Two-electron density-matrix bounds for triplet cyanonitrene (NCN), (10e, 10o)

The model geometry, chosen for the triplet, is linear, with these bond lengths in Å: each C–N 1.23. H is the Coulomb Hamiltonian of 10 electrons in the 10 natural orbitals of a ³B₁g CASSCF/def2-SVP solution, with 5 inner orbitals (3 ag, 2 b₁u) kept full. This finite model is defined by its integrals in double precision, and its lower bounds say nothing about the continuum.

Orbitals (D2h labels; main atomic weights):
1 (ag): σ(C–N); N 2p 56%, C 2s 39%
2 (b₁u): σ(C–N); N 2p 55%, C 2p 40%
3 (b₂u), 4 (b₃u): π(C–N); N 2p 51%, C 2p 48%
5 (b₂g), 6 (b₃g): nonbonding π; N 2p 99%
7 (b₂u), 8 (b₃u): π*(C–N); C 2p 52%, N 2p 48%
9 (ag): σ*(C–N); C 2s 56%, N 2p 29%
10 (b₁u): σ*(C–N); C 2p 44%, N 2p 26%

The determinant Φ with occupations |2222110000⟩ and unpaired spins up lies at −146.5180 hartree. E is H's lowest triplet eigenvalue, in millihartree (mEh) from there, and −E will be called the correlation energy. How closely does each positivity condition bound E, and what does it forbid?

Energy bounds are rounded outwards (lower ones down, upper ones up). The gaps and percentages that follow come from the printed numbers, and are rounded down where marked ≥.

⟨H⟩ is linear in the one- and two-electron density matrices (the moments), so its minimum under conditions that every state obeys is a lower bound, here certified in interval arithmetic. The minimizing moments are called the optimum. With annihilators a, occupations n = a†a and their total N, ⟨B†B⟩ ≥ 0 for any linear combination B of monomials aa (D), a†a† (Q) or a†a (G). For aaa (T1) or a†aa (T2), the three-electron terms cancel in ⟨B†B + BB†⟩ ≥ 0. With S_z = S = 1, the sum rules are ⟨X(N↑ − 6)⟩ = ⟨X(N↓ − 4)⟩ = ⟨XS₊⟩ = 0 for X = 1 or a†a. They fix 15 ↑↑, 24 ↑↓ and 6 ↓↓ electron pairs, and 6, 24 and 15 hole pairs. The 1,048 distinct moments fill blocks of these sizes.
operators | Ag | B₁g | B₂g | B₃g | Au | B₁u | B₂u | B₃u
D, Q, ΔS_z = 0 | 18 | 10 | 12 | 12 | 8 | 16 | 12 | 12
D, Q, ΔS_z = ±1 | 4 | 5 | 6 | 6 | 4 | 8 | 6 | 6
G, ΔS_z = 0 | 36 | 20 | 24 | 24 | 16 | 32 | 24 | 24
G, ΔS_z = ±1 | 18 | 10 | 12 | 12 | 8 | 16 | 12 | 12
T1, ΔS_z = ±1/2 | 60 | 54 | 57 | 57 | 54 | 60 | 54 | 54
T1, ΔS_z = ±3/2 | 14 | 18 | 16 | 16 | 18 | 14 | 12 | 12
T2, ΔS_z = ±1/2 | 200 | 162 | 181 | 181 | 162 | 200 | 182 | 182
T2, ΔS_z = ±3/2 | 60 | 54 | 57 | 57 | 54 | 60 | 54 | 54

H couples Φ by V = 164 mEh to a function with occupations |2212111000⟩ that lies Δ = 716 above it, so those two alone reach about Δ/2 − √(V² + Δ²/4) = −36. Full CI (3,748 ³B₁g functions) gives a state Ψ with the leading weights |2222110000⟩ 0.861, |2212111000⟩ 0.029, |2221110100⟩ 0.029, |2211111100⟩ 0.0098, |2202112000⟩ 0.0074, |2220110200⟩ 0.0074 and occupations 1.981, 1.976, 1.918, 1.918, 1.005, 1.005, 0.076, 0.076, 0.031, 0.013. Ψ proves E ≤ −211.969 and is numerically exact, so a lower bound's gap to that is its own slack. Among cheaper upper bounds, CISD (125 functions) gives −193.2, CISDT (673 functions) gives −204.5 and CISDTQ (1,865 functions) gives −211.52, with excitations counted by orbital occupations.

In the ladder, Pauli caps each spin orbital at one electron. An eigenvalue is the least value of a condition's mean square over B with coefficients of norm 1, and the last column has those below −10⁻⁵ of the next two conditions, at each optimum.
conditions | E ≥ | gap | gap over −E | seconds | eigenvalues
D | −10324 | 10112.031 | 4771% | 1.4 | Q −4.0, G −21
D+Pauli | −7295 | 7083.031 | 3342% | 1.4 | Q −1.0, G −7.1
DQ | −1727 | 1515.031 | 715% | 1.3 | G −2.1, T1 −0.47
DG | −244.2 | 32.231 | 15% | 2.3 | Q −0.025, T1 −0.022
DQG | −238.3 | 26.331 | 12% | 2.2 | T1 −0.0095, T2 −0.015
DQG+T1 | −225.12 | 13.151 | 6.2% | 5.0 | T2 −0.0044
DQG+T2 | −213.784 | 1.815 | 0.86% | 32 | –
DQG+T1+T2 | −213.784 | 1.815 | 0.86% | 31 | –

D alone lets orbital 2 [σ(C–N)] hold 4.76 electrons, and Pauli closes 30% of the D gap.

The D+Pauli optimum violates Q, for example on orbital 2 [σ(C–N)]. For B = a†₂↑a†₂↓, B†B = (1−n₂↑)(1−n₂↓) = 1 − n₂↑ − n₂↓ + n₂↑n₂↓ has the mean 0.003 in Ψ, but −0.977 in that optimum. In all, Q closes 79% of the D+Pauli gap. Imposing this inequality alone gives E ≥ −7258, or 0.7% of the gain from Q.

The DQ optimum violates G, for example on orbitals 1, 2 [σ(C–N)], 3 [π(C–N)] and 6 [nonbonding π]. Take B₁ = a†₁↓a₃↓ and B₂ = a†₂↑a₆↑.
rounded mean of | Ψ | DQ
B₁†B₁ = (1−n₁↓)n₃↓ = n₃↓ − n₁↓n₃↓ | 0.009 | −0.037
B₂†B₂ = (1−n₂↑)n₆↑ = n₆↑ − n₂↑n₆↑ | 0.010 | −0.073
B₁†B₂ = a†₃↓a₁↓a†₂↑a₆↑ = −a†₂↑a†₃↓a₆↑a₁↓ | 0.001 | −0.327
The last column's −0.073 for B₂ is already impossible, and the cross term makes it worse. For B = B₁ + B₂, ⟨B†B⟩ = −0.037 − 0.073 − 2×0.327 = −0.764, against 0.021 in Ψ. In all, G closes 98% of the DQ gap. Imposing this 2×2 block alone gains next to nothing. All of G on these 4 orbitals gains next to nothing.

The DG optimum violates Q, for example on orbitals 3, 4 [π(C–N)]. For B = a†₃↑a†₄↑, B†B = (1−n₃↑)(1−n₄↑) = 1 − n₃↑ − n₄↑ + n₃↑n₄↑ has the mean 0.001 in Ψ, but −0.004 in that optimum. In all, Q closes 18% of the DG gap. Imposing this inequality alone gains next to nothing. All of Q on these 2 orbitals gains next to nothing.

The DQG optimum violates T1, for example on orbitals 2 [σ(C–N)] and 9, 10 [σ*(C–N)]. For B = a₁₀↓a₉↓a₂↓ (braces are anticommutators), {B†, B} = n₂↓n₉↓n₁₀↓ + (1−n₂↓)(1−n₉↓)(1−n₁₀↓) = 1 − n₂↓ − n₉↓ − n₁₀↓ + n₂↓n₉↓ + n₂↓n₁₀↓ + n₉↓n₁₀↓ has the mean 0.001 in Ψ, but −0.002 in that optimum. In all, T1 closes 50% of the DQG gap. Imposing this inequality alone gains next to nothing. All of T1 on these 3 orbitals gives E ≥ −237.9, or 3.0% of the gain from T1.

The DQG optimum violates T2, for example on orbitals 2 [σ(C–N)] and 9, 10 [σ*(C–N)]. Take B₁ = a†₂↓a₁₀↑a₉↑ and B₂ = a†₉↓a₁₀↑a₂↑.
rounded mean of | Ψ | DQG
{B₁†, B₁} = (1−n₂↓)n₉↑n₁₀↑ + n₂↓(1−n₉↑)(1−n₁₀↑) = n₂↓ − n₂↓n₉↑ − n₂↓n₁₀↑ + n₉↑n₁₀↑ | 0.9703 | 0.9741
{B₂†, B₂} = n₂↑(1−n₉↓)n₁₀↑ + (1−n₂↑)n₉↓(1−n₁₀↑) | 0.0030 | 0.0006
{B₁†, B₂} = −[n₁₀↑ + (1−n₁₀↑)]a†₉↑a†₉↓a₂↓a₂↑ = −a†₉↑a†₉↓a₂↓a₂↑ | 0.0393 | 0.0517
In the last column the cross term's size exceeds the Cauchy–Schwarz limit √(0.9741×0.0006) = 0.0242. For B = B₁ − 13B₂, ⟨B†B + BB†⟩ = 0.9741 + 169×0.0006 − 26×0.0517 = −0.2687, against 0.4555 in Ψ. In all, T2 closes 93% of the DQG gap. Imposing this 2×2 block alone gains next to nothing. All of T2 on these 3 orbitals gains next to nothing.

T2 closes 86% of the DQG+T1 gap. Its eigenvalue −0.0044 at that optimum belongs to B = 0.45 a†₃↑a₆↑a₃↓ − 0.31 n₃↓a₆↓ + 0.30 a†₄↑a₅↑a₃↓ + 0.23 a†₇↑a₇↓a₆↑ + 0.20 a†₈↑a₈↓a₆↑ + …

The optima's moments, here and above, are uncertified. In this selection, n with no arrow counts both spins, and S is an orbital's spin.
rounded mean of | Ψ | DQG+T1+T2 | DQG+T1 | DQG | DQ
n₁ | 1.981 | 1.980 | 1.977 | 1.973 | 1.324
n₂ | 1.976 | 1.975 | 1.971 | 1.971 | 1.210
n₃, n₄ | 1.918 | 1.916 | 1.907 | 1.899 | 1.302
n₅, n₆ | 1.005 | 1.006 | 1.011 | 1.014 | 1.025
n₇, n₈ | 0.076 | 0.078 | 0.083 | 0.088 | 0.688
n₉ | 0.031 | 0.032 | 0.036 | 0.037 | 0.923
n₁₀ | 0.013 | 0.013 | 0.014 | 0.017 | 0.513
a†₇↑a†₇↓a₃↓a₃↑ | −0.088 | −0.088 | −0.088 | −0.097 | −0.239
a†₉↑a†₉↓a₂↓a₂↑ | −0.039 | −0.040 | −0.047 | −0.052 | −0.105
a†₉↑a†₉↓a₁↓a₁↑ | −0.037 | −0.037 | −0.032 | −0.032 | 0.048
S₅·S₆ | 0.234 | 0.233 | 0.228 | 0.224 | 0.069
S₅·S₈ | −0.016 | −0.016 | −0.017 | −0.018 | 0.027

So −213.784 ≤ E ≤ −211.969. CISD provably holds at least 193.2/238.3 ≥ 81.0% of the correlation energy by DQG, and 193.2/213.784 ≥ 90.3% by DQG+T1+T2.